Closed-walk bounds for the Kitaev model on a planar tiling (3.8²; 6.8²), K = (3, 2, 3)

Spins 1/2, with their three Pauli matrices Γ, sit on an infinite planar tiling with the polygons (3.8²; 6.8²) around its vertices. Its 2D cell has twelve sites (A1 to A6, B1 to B6), and B3(0,1) is B3 shifted by (0,1) cells. Each cell's 18 bonds form three symmetry classes:
class 1, K₁ = 3: A1–A2, A1–A3, A2–A3, A4–A5, A4–A6, A5–A6 (making triangles)
class 2, K₂ = 2: B1–B3(0,1), B1–B6, B2–B3, B2–B4, B4–B5(1,−1), B5–B6(−1,0) (making hexagons)
class 3, K₃ = 3: A1–B2, A2–B1, A3–B5, A4–B6, A5–B4, A6–B3(1,0) (making dimers)
A site uses a different Γ for each of its bonds in H = Σ K ΓᵢΓⱼ. Bound the ground-state energy per site, e, without assuming a flux sector.

Bounds are rounded outwards (lower ones down, upper ones up), and any percentage after “over” down. Gaps come from the printed bounds.

Kitaev's mapping turns H into free Majorana fermions with conserved bond signs uᵢⱼ = −uⱼᵢ = ±1. For the best signs, e = −⟨|ε|⟩/2, averaged over the eigenvalues ε of Mᵢⱼ = iKuᵢⱼ. Row sums show |ε| ≤ 9. The moments μₙ = ⟨εⁿ⟩ count closed walks, and odd loops cancel against their reverses. Let w₁, w₂, w₃ be the mean product of iu around these loops, from −1 (π flux) to 1:
w₁: B1–B6–B5(1,0)–B4(0,1)–B2(0,1)–B3(0,1), one hexagon a cell
w₂: A1–A2–B1–B6–A4–A5–B4–B2, three octagons a cell
w₃: A1–A3–A2–B1–B6–A4–A6–A5–B4–B2, three decagons a cell
With ΣK² = 27 at A1 and 17 at B1,
  μ₂ = 22
  μ₄ = 840
  μ₆ = 37009 + 64w₁
  μ₈ = 1722992 + 6656w₁ + 11664w₂
  μ₁₀ = 82388862 + 515520w₁ + 1662120w₂ + 131220w₃

Cauchy–Schwarz gives e ≥ −√μ₂/2 ≥ −2.3453. An even polynomial that touches t = |ε| from above at 3 and 7 uses more:
  53361 + 9223t² − 137t⁴ + t⁶ − 42000t = (t − 3)²(t − 7)²(121 + 20t + t²) ≥ 0.
Averaging gives 42000⟨|ε|⟩ ≤ 178196 + 64w₁, which is at most 178260, at w₁ = 1. So e ≥ −2971/1400 > −2.1222.

For a trial sector, take u = 1 along each bond as listed, but −1 on B1–B3(0,1), repeated in every cell. Then w₁ = 1, w₂ = −1 and w₃ = 1, and this sector has μ₄ = 840 and μ₆ = 37073. Hölder's inequality gives e ≤ −√(μ₂³/μ₄)/2 ≤ −1.7801, and polynomials under |ε| of degree 8, 12, 16, 20 and 60 give −1.9808, −2.0281, −2.0505, −2.0626 and −2.0755. An uncertified band sum is −2.0759.

Any even polynomial above |ε| on [0, 9] bounds e from below once every loop is given its worst flux. A linear program picks one of each degree, and Sturm's theorem checks it. The last two columns describe the uncertified optimum, and like the gap they use the loop relations.
degree | loop types | e ≥ | with loop relations | relative gap to −2.0755 | touches at t | w₁, w₂, w₃
2 | 0 | −2.3453 | −2.3453 | 13% | 4.7 | –
4 | 0 | −2.2301 | −2.2301 | 7.4% | 4.0, 9.0 | –
6 | 1 | −2.1170 | −2.1170 | 2.0% | 2.6, 6.7 | 1
8 | 2 | −2.1087 | −2.1087 | 1.6% | 2.5, 6.6, 9.0 | 1, −1
10 | 3 | −2.0907 | −2.0907 | 0.73% | 2.0, 4.8, 7.0 | 1, −1, 1
12 | 4 | −2.0879 | −2.0879 | 0.60% | 1.9, 4.5, 6.9, 9.0 | 1, −1, 1
14 | 7 | −2.0841 | −2.0822 | 0.32% | 1.7, 3.8, 6.1, 7.0 | 1, −1, 1
16 | 12 | −2.0836 | −2.0813 | 0.28% | 1.6, 3.7, 5.9, 7.0, 9.0 | 1, −1, 1
18 | 30 | −2.0828 | −2.0784 | 0.14% | 1.4, 3.1, 4.8, 6.5, 7.1 | 1, −1, 1
20 | 61 | −2.0828 | −2.0781 | 0.13% | 1.4, 3.0, 4.7, 6.5, 7.1, 9.0 | 1, −1, 1
The 1224 loop relations at degree 20 are among the linear inequalities that follow when two loops' signs fix that of a third.

The best lower bound is the table's entry for degree 20 with loop relations, from a separate polynomial that isn't printed. So −2.0781 ≤ e ≤ −2.0755. At degree 20 with the loop relations, w₁ ≤ 0.14 would force e ≥ −2.0754, so over 57% of those hexagons have zero flux; and w₂ ≥ −0.69 would force e ≥ −2.0754, so over 84% of those octagons have π flux; and w₃ ≤ 0.43 would force e ≥ −2.0754, so over 71% of those decagons have zero flux.